Freezing one spin at a time: a lower bound for a 10-site piece of the triangular lattice in the Hubbard model

The sites, with one orbital each, lie on a triangular grid:

 1   2   3
   4   5   6   7
         8   9  10

The 17 nearest-neighbour bonds are 1–2–3, 4–5–6–7, 8–9–10, 1–4, 2–4, 2–5, 3–5, 3–6, 5–8, 6–8, 6–9, 7–9 and 7–10. The Hamiltonian is H = −t Σ hᵢⱼ + U Σ nᵢ↑nᵢ↓, where hᵢⱼ = Σσ (c†ᵢσ cⱼσ + h.c.) hops along a bond. Here t = 1 and U = 4, so energies are in units of t.

We bound E₀, the lowest energy of this finite lattice model with eight electrons, from below using only 10×10 matrices.

Bounds are rounded outwards (lower ones down, upper ones up), unless marked “about”. Gaps and percentages come from the printed numbers.

The one-electron levels are −3.712, −2.553, −1.166, −0.320, 0.435, 0.644, 1.292, 1.346, 1.942 and 2.092, so eight free electrons close a shell below a gap of 0.755. Minimizing the one-body part and the interaction separately gives about −15.50. From above, the best determinant found, which breaks spin symmetry with |n↑ − n↓| up to 0.72, gives −9.612 and a Lanczos vector of spin 0 over 44,100 determinants gives E₀ ≤ −10.860, a correlation energy of 1.248.

Every multiplet has a state with four electrons of each spin. Write H = H↑ + H↓, where H↑ has the up spins' one-body terms and half of the interaction. The down electrons don't move in H↑ (a Falicov–Kimball model), so its minimum is found by freezing them on four sites, raising those by 2, and filling the lowest four levels. H↓ has the same minimum. There are 210 patterns, in 110 symmetry classes, and all were bounded in interval arithmetic in <0.01 s. These are the lowest eight and the highest two. A bond is cut if just one of its ends holds a frozen electron.

frozen on | equivalent patterns | bonds cut | moving electrons there | energy ≥
{1, 2, 6, 10} | 2 | 11 | 0.62 | −5.8076
{1, 5, 6, 10} | 1 | 12 | 0.65 | −5.7953
{1, 5, 6, 7} | 2 | 11 | 0.66 | −5.7794
{1, 5, 7, 9} | 2 | 12 | 0.66 | −5.7779
{1, 2, 5, 7} | 2 | 10 | 0.67 | −5.7651
{1, 2, 5, 10} | 2 | 9 | 0.66 | −5.7634
{1, 2, 9, 10} | 1 | 8 | 0.63 | −5.7625
{1, 2, 6, 7} | 2 | 10 | 0.65 | −5.7612
{2, 3, 5, 8} | 2 | 7 | 0.80 | −5.0836
{3, 5, 6, 8} | 1 | 6 | 1.02 | −4.9649

With {1, 2, 6, 10} frozen, the filled levels are −3.163, −1.961, −0.494 and −0.190, and the next is 1.025. Before rounding, the filled levels add up to the table's first energy, so E₀ ≥ 2×(−5.8076) = −11.6152. That closes 84% of the distance from −15.50 to the upper bound and leaves 61% of the correlation energy.

Nothing yet makes the frozen and the moving electrons share one density, as the two spins do at Sᶻ = 0 in any multiplet. Adding Σ wᵢ(nᵢ↑ − nᵢ↓) to H↑ and subtracting it from H↓ leaves H unchanged, and keeps the halves mirror images. A moving electron now pays wᵢ and a frozen one −wᵢ. The table gives mean densities per spin and site for the pattern above, each rounded on its own, and tuned values of w, with w₁ = 0.

equivalent sites | frozen | moving | trial state | w
1, 10 | 1 | 0.13 | 0.43 | 0
2, 9 | 1/2 | 0.30 | 0.37 | 0.05
3, 8 | 0 | 0.68 | 0.44 | 0.11
4, 7 | 0 | 0.61 | 0.40 | 0
5, 6 | 1/2 | 0.29 | 0.36 | 0.06

lowest patterns now | bonds cut | filled levels' sum ≥ | Σw over the pattern | energy ≥
{1, 5, 6, 9} | 12 | −5.5389 | 0.17 | −5.7089
{1, 2, 6, 10} | 11 | −5.5962 | 0.11 | −5.7062
{1, 2, 5, 9} | 11 | −5.5449 | 0.16 | −5.7049
{1, 5, 6, 10} | 12 | −5.5796 | 0.12 | −5.6996
{2, 3, 8, 9} | 10 | −5.3768 | 0.32 | −5.6968
{3, 4, 7, 8} | 12 | −5.4750 | 0.22 | −5.6950

So E₀ ≥ 2×(−5.7089) = −11.4178, and the gap shrinks by 26%, to 45% of the correlation energy. For other U and electron numbers N the same steps give:

U | N | a lowest pattern at w = 0 | bonds cut | E₀ ≥ | with tuned w | E₀ ≤ (determinant)
−4 | 8 | {3, 4, 7, 8} | 12 | −25.276 | −24.776 | −22.979
0.5 | 8 | {2, 5, 6, 9} | 12 | −14.844 | −14.715 | −14.671
2 | 8 | {1, 5, 6, 10} | 12 | −13.169 | −12.904 | −12.205
8 | 8 | {1, 2, 6, 10} | 11 | −9.872 | −9.732 | −6.933
16 | 8 | {1, 2, 9, 10} | 8 | −8.490 | −8.291 | −5.037
4 | 2 | {1} | 2 | −7.368 | −7.082 | −6.905
4 | 4 | {1, 10} | 4 | −11.911 | −11.371 | −10.813
4 | 6 | {3, 4, 8} | 9 | −12.816 | −12.527 | −11.290
4 | 10 | {1, 2, 5, 6, 9} | 12 | −8.640 | −8.041 | −5.727
4 | 12 | {2, 3, 5, 6, 7, 9} | 8 | −2.761 | −1.981 | −0.018
4 | 14 | {2, 3, 4, 5, 6, 7, 8} | 6 | 6.019 | 6.617 | 7.796